An acceptor in a spherical valence band in an exchange field

The Luttinger parameters are γ₁ = 1 and γ₂ = γ₃ = 0.2. With spin-3/2 matrices J, in effective atomic units, H = 0.75p² − 0.2(p·J)² − J_z − 1/r. Enclose E, the lowest level with F_z = L_z + J_z = 3/2 and even parity, in the 3D continuum.

Bounds are rounded outwards (lower ones down, upper ones up), and each ε up to which W ≥ 0 is proved is rounded down. Gaps and percentages come from the printed numbers.

The bands' inverse masses are 0.6 and 1.4. At p = 0 the states J_z = 3/2, 1/2, −1/2, −3/2 have energies −1.5, −0.5, 0.5 and 1.5, so the lowest edge is E₀ = −1.5. The kinetic energy is ½p·Gp for a 12×12 matrix G, whose symmetric choice has eigenvalues 0.2 (×4), 1.2 (×6) and 2 (×2). The momenta commute, so 0.4iε_abc J_c can be added to G_ab for free, which makes them 0.6 (×10) and 3 (×2).

The kinetic energy is at least 0.3p², and the sector's lowest Coulomb level has n = 1, so E ≥ −1/(2·0.6·1²) − 1.5 ≥ −2.3334. From above, the trial function e^(−λr) with nℓ, m, spin = 1s, 0, 3/2 has ⟨H⟩ = 0.5λ² − λ − 1.5, and λ = 1 gives E ≤ −2.

To prove E ≥ ε, show that H − ε has no negative eigenvalue. For a share t of the kinetic energy, write H − ε = [t(p² + λ²)/2 − 1/r] + W. The bracket is diagonal in the Sturmians, which are Coulomb functions with the common exponent λ and ⟨1/r⟩ = 1. Its entries are tλn − 1, with n = radial nodes + ℓ + 1, so only the first few are negative. W is a sum of squares ‖Xψ‖². Projecting each Xψ on a few Sturmians can only lower it, and leaves a finite matrix (Bazley–Fox).

Take t = 0.59, λ = 1.45 and ε = −2.1203, so that W = ½p·(G − 0.59)p + diag(0.0000625, 1.0000625, 2.0000625, 3.0000625). Drop the last term, which is positive. Let c₁ to c₁₀ be ψ's coefficients on (nℓ, m, spin) = (1s, 0, 3/2), (2s, 0, 3/2), (3s, 0, 3/2), (3d, 2, −1/2), (3d, 1, 1/2), (3d, 0, 3/2), (4s, 0, 3/2), (4d, 2, −1/2), (4d, 1, 1/2), (4d, 0, 3/2). The bracket is nonnegative on all others, and on these it gives
  −0.1445c₁² + 0.711c₂² + 1.5665c₃² + 1.5665c₄² + 1.5665c₅² + 1.5665c₆² + 2.422c₇² + 2.422c₈² + 2.422c₉² + 2.422c₁₀².
Projected on n ≤ 3, the term in p·(G − t)p adds
  0.2675(c₁ + (√2/3)c₂ − (√3/3)c₃ + (80√3/123)c₄ − (80√3/123)c₅ + (40√6/123)c₆ − (1/3)c₇ + (40√2/123)c₈ − (40√2/123)c₉ + (40/123)c₁₀)²
  + 0.2973(c₂ − (√2/2)c₇ + (40/41)c₈ − (40/41)c₉ + (20√2/41)c₁₀)²
  + 0.01719(c₄ − (40/81)c₅ + (20√2/81)c₆ + (√6/6)c₈ − (20√6/243)c₉ + (20√3/243)c₁₀)²
  + 0.01300(c₅ − (20√2/121)c₆ + (√6/6)c₉ − 0.09543c₁₀)²
  + 0.01014(c₆ + (√6/6)c₁₀)²
  + 0.01432(c₈ − (40/81)c₉ + (20√2/81)c₁₀)²
  + 0.01083(c₉ − (20√2/121)c₁₀)²
  + 0.008448(c₁₀)².
The sum has the diagonal 0.123, 1.07, 1.66, 1.92, 1.92, 1.75, 2.60, 2.78, 2.78, 2.60. Eliminating c₁₀ down to c₁ gives the pivots 2.60, 2.76, 2.72, 2.55, 1.74, 1.87, 1.83, 1.62, 0.951, 0.015. With no negative pivots, E ≥ −2.1203.

Now every square is projected on n ≤ N + 1 and ℓ ≤ max ℓ + 1. The upper bound is Rayleigh–Ritz's on n ≤ N, with its own λ, and both are checked in interval arithmetic.
N | max ℓ | functions | λ | t | lower | upper | gap/binding | seconds, given λ
1 | 0 | 1 | 1.4 | 0.59 | −2.123 | −2.000 | 0.22 | 0.1
2 | 1 | 2 | 1.4 | 0.58 | −2.075 | −2.000 | 0.14 | 0.1
3 | 2 | 6 | 1.4 | 0.57 | −2.062 | −2.0448 | 0.031 | 0.1
5 | 4 | 18 | 1.4 | 0.56 | −2.0553 | −2.05091 | 0.0080 | 0.2
7 | 5 | 34 | 1.4 | 0.56 | −2.0534 | −2.05154 | 0.0034 | 0.2
10 | 6 | 74 | 1.4 | 0.56 | −2.05247 | −2.051773 | 0.0013 | 0.2
14 | 7 | 122 | 1.4 | 0.56 | −2.05210 | −2.051816 | 5.1e-4 | 0.3
20 | 8 | 242 | 1.4 | 0.56 | −2.05193 | −2.051825 | 1.9e-4 | 0.4
28 | 10 | 442 | 1.4 | 0.56 | −2.051868 | −2.051827 | 7.4e-5 | 1
36 | 12 | 698 | 1.4 | 0.56 | −2.051848 | −2.051827 | 3.8e-5 | 2
The binding energy obeys 0.551827 ≤ E₀ − E ≤ 0.551848, and relative gaps use its lower end. The earlier lower bounds fall short of the best upper one by 51% (heaviest mass) and 12% (the worked projection).

Keeping only the lowest angular momenta, at N = 20 and the same λ, with t searched afresh:
max ℓ | its weight in ψ at N = 36 (uncertified) | lower | upper
0 | 0.9708 | −2.087 | −1.999
2 | 0.0291 | −2.05206 | −2.05161
4 | 9.2e-5 | −2.05193 | −2.051825
6 | 1.6e-7 | −2.05193 | −2.051825

At N = 20 and λ = 1.4, a small t leaves more Sturmians with tλn < 1, and a large t makes W ≥ 0 fail sooner:
t | 1/(tλ) | W ≥ 0 is proved up to ε = | lower
0.06 | 11.9 | −1.5588 | −2.065
0.1 | 7.14 | −1.5980 | −2.0545
0.3 | 2.38 | −1.7940 | −2.05226
0.56 | 1.28 | −2.0488 | −2.05193
0.57 | 1.25 | −2.0586 | −2.05861

The best Ritz function's moments (uncertified), with the first trial's in brackets, are ⟨1/r⟩ ≈ 1.13 (1.00), ⟨r⟩ ≈ 1.35 (1.50), ⟨p²⟩ ≈ 1.38 (1.00), ⟨J_z⟩ ≈ 1.49 (1.50) and ⟨J_z²⟩ ≈ 2.23 (2.25).

Other levels, bounded the same way:
sector | level | lower | upper | level − E ≥ | ≤
F_z = 1/2, even | 1 | −1.56233 | −1.56232 | 0.48949 | 0.48953
F_z = 3/2, odd | 1 | −1.65977 | −1.65976 | 0.39205 | 0.39209
F_z = 1/2, odd | 1 | −1.62104 | −1.62103 | 0.43078 | 0.43082

Varying the coefficient of −J_z:
coefficient of −J_z | E₀ | binding at least | at most
0 | 0 | 0.58540 | 0.58544
0.5 | −0.75 | 0.56197 | 0.56202
1 | −1.5 | 0.55182 | 0.55185
2 | −3 | 0.54179 | 0.54184
4 | −6 | 0.53334 | 0.53340